Building a superpotential for an attractive power law, one function at a time

In the continuum in three dimensions, H = −∇² + V(r) (ħ = 1, mass ½), with V(r) = −1/r^(3/4). Bound the lowest level E with ℓ = 0 and with ℓ = 1 by factorizing H. Errors are relative to the binding energy.

Bounds are rounded outwards (lower ones down, upper ones up). Errors come from the printed numbers, unless stated otherwise.

For ℓ = 0 and any φ(r), let A = d/dr − 1/r + φ. On reduced radial functions H = A†A + L, where L = V + φ′ + 2φ/r − φ², so E ≥ inf L (Barta), as A†A ≥ 0. If the solution of Au = 0 has a finite norm and energy, it gives the upper bound ⟨L⟩. Maximizing inf L is a convex problem. Of 28 candidate terms, each step adds the one that does best and can be rounded and proved in interval arithmetic, with near ties going to the shorter formula. A few of the others, picked by rank, are compared with it, using unrounded and uncertified optima. The tables give each step's bounds, L at a few radii, and the time to round and prove the lower bound. Errors are measured from the middle of the node count's interval.

1. Alone, a constant leaves an error of 8.0%. Using 1/(10 + r) instead would make it 2.5 times as large, and using e^(−0.1r) instead would make it 2.8 times as large. With φ = 0.46, L = 0.92/r − 1/r^(3/4) − 0.2116 ≥ −0.348, tightest at r ≈ 2.3. Here u = r exp(−0.46r).
2. Adding 1/(2 + r) removes 92% of the error. That gain would be 94% as large with e^(−0.5r), 71% with r e^(−0.01r²) and under 1% with 1/r. With φ = 0.532 − 0.422/(2 + r), L = 1.064/r − 1/r^(3/4) − 0.283024 − 0.844/(r(2 + r)) + 0.449008/(2 + r) + 0.243916/(2 + r)² ≥ −0.3243, tightest at r ≈ 1.3 and 5.1. Here u = r (2 + r)^(0.422) exp(−0.532r).
3. Adding r/(1 + r²) removes 63% of the error. That gain would be 79% as large with r e^(−r), 26% with e^(−r) and under 1% with 1/r. With φ = 0.5375 − 0.54/(2 + r) + 0.0503r/(1 + r²), L = 1.075/r − 1/r^(3/4) − 0.28890625 − 1.08/(r(2 + r)) + 0.5805/(2 + r) + 0.1509/(1 + r²) − 0.0540725r/(1 + r²) + 0.2484/(2 + r)² + 0.054324r/((2 + r)(1 + r²)) − 0.10313009r²/(1 + r²)² ≥ −0.32302, tightest at r ≈ 1.7 and 7.0.
4. Adding r/√(25 + r²) removes 37% of the error. That gain would be 95% as large with 1/(1 + r). With φ = 0.555 − 0.56/(2 + r) + 0.0356r/(1 + r²) − 0.0177r/√(25 + r²), φ′ = 0.56/(2 + r)² − 0.0356(1 + r)(r − 1)/(1 + r²)² − 0.4425/(25 + r²)^(3/2) and L ≥ −0.32274, tightest at r ≈ 0.53, 1.6 and 4.4.

A validated node count gives −0.32226802 < E < −0.32226801.
step | lower | error | upper | error | L(0.4) | L(1.5) | L(3) | L(5.1) | L(10) | time
1 | −0.348 | 8.0% | −0.3205 | 0.55% | 0.100 | −0.336 | −0.344 | −0.326 | −0.297 | 8 ms
2 | −0.3243 | 0.63% | −0.322220 | 0.015% | −0.2609 | −0.3240 | −0.3238 | −0.3243 | −0.3224 | 40 ms
3 | −0.32302 | 0.23% | −0.3222650 | 0.00094% | −0.32260 | −0.32294 | −0.32238 | −0.32278 | −0.32256 | 90 ms
4 | −0.32274 | 0.15% | −0.3222642 | 0.0012% | −0.32016 | −0.32272 | −0.32263 | −0.32269 | −0.32144 | 0.1 s

Refitting without one term multiplies the final unrounded error by 41 (a constant), 15 (1/(2 + r)), 3.4 (r/(1 + r²)) and 1.6 (r/√(25 + r²)). At step 4 the dual optimum (uncertified), the lowest-energy distribution that these terms can't rule out, puts probabilities 0.042, 0.398 and 0.560 at r ≈ 0.498, 1.74 and 4.44. Its ⟨r⟩ ≈ 3.20 and ⟨V⟩ ≈ −0.517 compare with the true 3.30 and −0.516.

For ℓ = 1, L = V + φ′ + 4φ/r − φ².

1. Alone, a constant leaves an error of 3.7%. Using 1/(20 + r) instead would make it 3.1 times as large, and using e^(−0.05r) instead would make it 3.8 times as large. With φ = 0.3, L = 1.2/r − 1/r^(3/4) − 0.09 ≥ −0.1511, tightest at r ≈ 6.6. Here u = r² exp(−0.3r).
2. Adding 1/(5 + r) removes 97% of the error. That gain would be 95% as large with e^(−0.2r). With φ = 0.354 − 0.722/(5 + r), L = 1.416/r − 1/r^(3/4) − 0.125316 − 2.888/(r(5 + r)) + 0.511176/(5 + r) + 0.200716/(5 + r)² ≥ −0.14584, tightest at r ≈ 4.4 and 10. Here u = r² (5 + r)^(0.722) exp(−0.354r).
3. Adding r/√(100 + r²) removes 47% of the error. That gain would be 97% as large with r e^(−0.25r²). With φ = 0.39 − 0.96/(5 + r) − 0.0287r/√(100 + r²), L = 1.56/r − 1/r^(3/4) − 0.1521 − 3.84/(r(5 + r)) + 0.7488/(5 + r) − 0.1435/√(100 + r²) + 0.022386r/√(100 + r²) + 0.0384/(5 + r)² − 0.055104r/((5 + r)√(100 + r²)) − 0.00082369r²/(100 + r²) + 0.0287r²/(100 + r²)^(3/2) ≥ −0.145751, tightest at r ≈ 9.6.

A validated node count gives −0.145652529 < E < −0.145652528.
step | lower | error | upper | error | L(2) | L(4.8) | L(7.8) | L(12) | L(20) | time
1 | −0.1511 | 3.7% | −0.14534 | 0.21% | −0.0846 | −0.1484 | −0.1504 | −0.1451 | −0.1357 | 7 ms
2 | −0.14584 | 0.13% | −0.1456504 | 0.0015% | −0.14108 | −0.14583 | −0.14580 | −0.14581 | −0.14526 | 20 ms
3 | −0.145751 | 0.068% | −0.14565201 | 0.00036% | −0.14438 | −0.145645 | −0.145731 | −0.145726 | −0.145502 | 60 ms

At step 3 the dual optimum (uncertified), the lowest-energy distribution that these terms can't rule out, puts probabilities 0.17 and 0.83 at r ≈ 3.08 and 8.97. Its ⟨r⟩ ≈ 7.97 and ⟨V⟩ ≈ −0.233 compare with the true 8.29 and −0.233.

These factorizations alone put the excitation energy between 0.17651 and 0.17709.